An off-centre donor in a parabolic dot and a magnetic field

The confinement has ω_x = 4, ω_y = 4 and ω_z = 1, and B = 1 lies along z. In effective atomic units and without spin, H = ½(p + A)² + 8(x − 1)² + 8y² + ½z² − 1/r, with A = (−½y, ½x, 0). Enclose E, the lowest level with odd parity under z → −z, in the 3D continuum.

Bounds, including intermediate ones, are rounded outwards (lower ones down, upper ones up), and each ε up to which W ≥ 0 is proved is rounded down. Gaps and percentages come from the printed numbers.

Expanded, H = H₀ − 1/r with H₀ = ½p² + 8.125ρ² + ½z² − 16x + ½L_z + 8, where ρ² = x² + y². Its normal modes have Ω⁴ − 33Ω² + 256 = 0, or Ω = 3.531 and 4.531; Ω = 1 along z, with one quantum of 1 for the odd parity. So its spectrum in the sector starts at E₀ ≈ 5.531.

By the diamagnetic inequality in the half-space z > 0, 0.1(p + A)² − 1/r ≥ −0.125/0.2. The rest of H is at least 4.9416, so E ≥ 4.3166. Giving 0.095p² to the attraction puts its level n = 2 at −0.125/0.19. Then H₀ − 0.095p² has Ω⁴ − 26.825Ω² + 166.73 = 0, or Ω = 3.128 and 4.128; Ω = 0.9 along z, with one quantum of 0.9 for the odd parity; and a classical minimum of −0.02943, so it's at least 4.9485. Together, E ≥ 4.2906. From above, the trial function r e^(−λr) with nℓ, m = 2p, 0 has ⟨H⟩ = 0.5λ² − 0.5λ + 8 + 26.625/λ², and λ = 2.8 gives E ≤ 13.9161.

To prove E ≥ ε, show that H − ε has no negative eigenvalue. For a share t of the kinetic energy, write H − ε = [t(p² + λ²)/2 − 1/r] + W. The bracket is diagonal in the Sturmians, which are Coulomb functions with the common exponent λ and ⟨1/r⟩ = 1. Its entries are tλn − 1, with n = radial nodes + ℓ + 1, so only the first few are negative. If W ≥ 0, then W ≥ WP(PWP)⁻¹PW for any projector P (Aronszajn), and with P on a few Sturmians that leaves a finite matrix. For one function φ, with w = ⟨s, Wφ⟩ on each Sturmian s, the determinant changes sign, so that one negative eigenvalue is lifted, if ⟨φ, Wφ⟩ + Σw²/(tλn − 1) < 0. Sturmians left out of a table have w = 0.

Take t = 0.11, λ = 3.5 and ε = 4.52. Then H₀ − 0.055p² has Ω⁴ − 29.425Ω² + 201.995 = 0, or Ω = 3.30296 and 4.30296; Ω = 0.943398 along z, with one quantum of 0.943398 for the odd parity; and a classical minimum of −0.0154793, so it's at least 5.2025. That is at least ε + tλ²/2 = 5.19375, so W ≥ 0. For the single Sturmian φ with nℓ, m = 2p, 0, which L_z annihilates,
  Wφ = [6.23/r − 2.645 + 8.125ρ² + ½z² − 16x]φ.
The table has each operator's element between s and φ at λ = 1. By scaling, w is their sum with the weights −2.645/3.5 ≈ −0.75571, 8.125/3.5³ ≈ 0.18950, 0.5/3.5³ ≈ 0.011662 and −16/3.5² ≈ −1.3061, plus 6.23 for s = φ.
s (nℓ, m) | overlap | ρ² | z² | x | w | tλn − 1 | w²/(tλn − 1)
2p, 0 | 2 | 6 | 9 | 0 | 5.961 | −0.23 | −154.5
3p, 0 | −1 | −9 | −27/2 | 0 | −1.107 | 0.155 | 7.906
3d, 1 | 0 | 0 | 0 | −3√2/2 | 2.771 | 0.155 | 49.54
3d, −1 | 0 | 0 | 0 | 3√2/2 | −2.771 | 0.155 | 49.54
4p, 0 | 0 | 9√10/5 | 27√10/10 | 0 | 1.178 | 0.54 | 2.570
4d, 1 | 0 | 0 | 0 | √3/2 | −1.131 | 0.54 | 2.369
4d, −1 | 0 | 0 | 0 | −√3/2 | 1.131 | 0.54 | 2.369
4f, 0 | 0 | −12√10/5 | 12√10/5 | 0 | −1.350 | 0.54 | 3.375
5p, 0 | 0 | −3√5/5 | −9√5/10 | 0 | −0.2777 | 0.925 | 0.08337
5f, 0 | 0 | 6√5/5 | −6√5/5 | 0 | 0.4772 | 0.925 | 0.2462
The last column and ⟨φ, Wφ⟩ = 5.961 add up to −31 < 0. That lifts the bracket's only negative entry, so E ≥ 4.52.

Now P takes all Sturmians with n ≤ N. The upper bound is Rayleigh–Ritz's in the same shells, with its own λ, and both are checked in interval arithmetic.
N | functions | λ | t | lower | upper | gap/binding | seconds, given λ
2 | 1 | 3.5 | 0.11 | 4.52 | 14.0 | 14 | 0.03
3 | 4 | 3.5 | 0.089 | 4.72 | 8.2 | 5.1 | 0.03
4 | 10 | 4 | 0.068 | 4.78 | 6.3 | 2.2 | 0.04
6 | 35 | 4 | 0.0642 | 4.828 | 5.24 | 0.60 | 0.07
8 | 84 | 4 | 0.0633 | 4.8383 | 4.931 | 0.13 | 0.1
11 | 220 | 5 | 0.0447 | 4.8414 | 4.8505 | 0.013 | 0.8
15 | 560 | 6 | 0.03292 | 4.84250 | 4.84281 | 4.5e-4 | 7
With E₀ ≈ 5.531129, the binding energy obeys 0.68831 ≤ E₀ − E ≤ 0.68863, and relative gaps use its lower end. The earlier lower bounds fall short of the best upper one by 76% (diamagnetic inequality), 80% (shared kinetic energy) and 47% (one-function projection).

Keeping only the lowest angular momenta, at N = 11 and the same λ, with t searched afresh:
max ℓ | its weight in ψ at N = 15 (uncertified) | lower | upper
1 | 0.2835 | 4.46 | 13.4
2 | 0.3989 | 4.68 | 7.8
3 | 0.1802 | 4.79 | 6.0
4 | 0.0744 | 4.821 | 5.36
5 | 0.0396 | 4.833 | 5.08

At N = 11 and λ = 5, a small t leaves more Sturmians with tλn < 1, and a large t makes W ≥ 0 fail sooner:
t | 1/(tλ) | W ≥ 0 is proved up to ε = | lower
0.004 | 50.0 | 5.4695 | none found
0.01 | 20.0 | 5.3771 | none found
0.02 | 10.0 | 5.2229 | 4.18
0.0447 | 4.47 | 4.8414 | 4.8414
0.089 | 2.25 | 4.1545 | 4.154

The best Ritz function's moments (uncertified), with the first trial's in brackets, are ⟨1/r⟩ ≈ 0.704 (1.40), ⟨x²⟩ ≈ 1.08 (0.191), ⟨y²⟩ ≈ 0.123 (0.191), ⟨z²⟩ ≈ 1.34 (0.574), ⟨x⟩ ≈ 0.978 (0) and ⟨L_z⟩ ≈ −0.478 (0).

Other levels, bounded the same way:
sector | level | lower | upper | level − E ≥ | ≤
even in z | 1 | 3.61225 | 3.61264 | −1.23056 | −1.22986

Varying a factor on the confining frequencies:
factor | E₀ | binding at least | at most
0.3 | 1.75 | 0.49421 | 0.49442
0.7 | 3.894 | 0.62999 | 0.63070
1 | 5.531 | 0.68831 | 0.68863
1.4 | 7.722 | 0.7367 | 0.7411